Dicke model of 2 + 20 qubits with a direct dipole coupling

Qubits with Pauli matrices X, Y, Z form groups of N = 2 and 20, and Σₛ sums over group s. They couple to an untruncated mode through q = a + a† and yₛ = ΣₛXᵢ/√Nₛ. In units of a's quantum,
H = a†a + 0.75Σ₁Zᵢ + Σ₂Zᵢ + 0.6qy₁ + 0.25qy₂ − 0.1y₁y₂.
Enclose the ground energy E over all spin sectors, and ⟨q²⟩.

Bounds are rounded outwards (lower ones down, upper ones up), and product states' energies are rounded up. Gaps come from the printed numbers.

With |A|² = A†A, a†a = |a − a†|²/4 + q²/4 − 1/2, so the commuting coordinates x = (q, y₁, y₂) have the potential xᵀKx/4, with K = [1, 1.2, 0.5; 1.2, 0, −0.2; 0.5, −0.2, 0]. The qubits' splittings are Δ = 1.5, 2. If each group were an oscillator (Holstein–Primakoff), the squared frequencies would be the eigenvalues of diag(1, 1.5, 2)(K + diag(0, 1.5, 2)), so z³ − 7.25z² + 12.47z + 1.605 = 0 and z ≈ −0.120, 3.21, 4.16. A negative root means that ⟨X⟩ = 0 is unstable at large N, so there is no estimate. A product state with ⟨X⟩ = 0.556, 0.08, and each mode in its best Gaussian state, gives E ≤ −21.525. Ritz's method on 1488 permutation-symmetric states about ⟨X⟩ = 0 gives E ≤ −21.752, a gain of C ≈ 0.227.

From below, subtract |A|²/4 for one operator A on each mode and each qubit, as if the ground state were a Gaussian in x.
For a: A = (a − a†) + 0.74q + 0.66y₁ + 0.21y₂. Its commutator leaves (0.74 − 1)/2 = −0.13.
For a qubit of group 1: A = −icY + 1.45(X − y₁/√2) + (0.6q + 1.27y₁ − 0.1y₂)/√2. Its own X has the weight 1.45 + (1.27 − 1.45)/2 = 1.36, so c = 1.5/1.36 ≈ 1.1029 makes the commutator supply 0.75Z. In the sum over the group, Σ(X − y/√N)² = N − y² and its cross terms cancel, so the group costs 2(c² + 1.45²)/4 ≤ 1.66.
For a qubit of group 2: A = −icY + 1.42(X − y₂/√20) + (0.29q − 0.15y₁ + 1.4y₂)/√20. Its own X has the weight 1.42 + (1.4 − 1.42)/20 = 1.419, so c = 2/1.419 ≈ 1.4094, and the cost is 20(c² + 1.42²)/4 ≤ 20.015.
Let W's rows be the linear forms in x that end each A. What is left of K is
K + diag(0, 1.45², 1.42²) − WᵀW = [0.0083, −0.0069, −0.0014; −0.0069, 0.0315, −0.0016; −0.0014, −0.0016, 0.0023].
That is positive semidefinite, with the nonzero pivots 0.0083, 0.026, 0.0018, so E ≥ −0.13 − 1.66 − 20.015 = −21.805.

With more digits, and with parts of W left out:
restriction | lower bound | gap/C | time
no x in the mode's A (adiabatic) | −22.028 | 1.2 | 9 ms
W diagonal | −22.908 | 5.1 | 9 ms
no q in the qubits' A | −22.042 | 1.3 | 9 ms
no y in the mode's A | −21.911 | 0.70 | 10 ms
no restriction | −21.783 | 0.14 | 10 ms

Re-optimized squares give H + 0.05q² ≥ −21.674 and H − 0.05q² ≥ −21.961. Subtracting E ≤ −21.752 and dividing shows 1.56 ≤ ⟨q²⟩ ≤ 4.18 in the ground state, where a's vacuum has 1.

With one thing changed, and C taken afresh in each row:
change | product state's ⟨X⟩ | its energy | oscillator estimate | E | gap/C
mode–qubit couplings × 0.25 | 0, 0 | −21.500000 | −21.514184 | [−21.514099, −21.514061] | 0.0027
× 0.5 | 0, 0 | −21.50000 | −21.55190 | [−21.55067, −21.55008] | 0.012
× 0.75 | 0, 0 | −21.5000 | −21.6359 | [−21.6249, −21.6204] | 0.037
× 1.5 | 0.95, 0.303 | −22.659 | unstable | [−22.906, −22.732] | 2.4
× 2 | 0.99, 0.569 | −25.731 | unstable | [−25.935, −25.789] | 2.5
each N × 4 | 0.556, 0.08 | −86.103 | unstable | [−86.407, −86.347] | 0.25
each N × 20 | 0.556, 0.08 | −430.515 | unstable | [−430.840, −430.690] | 0.86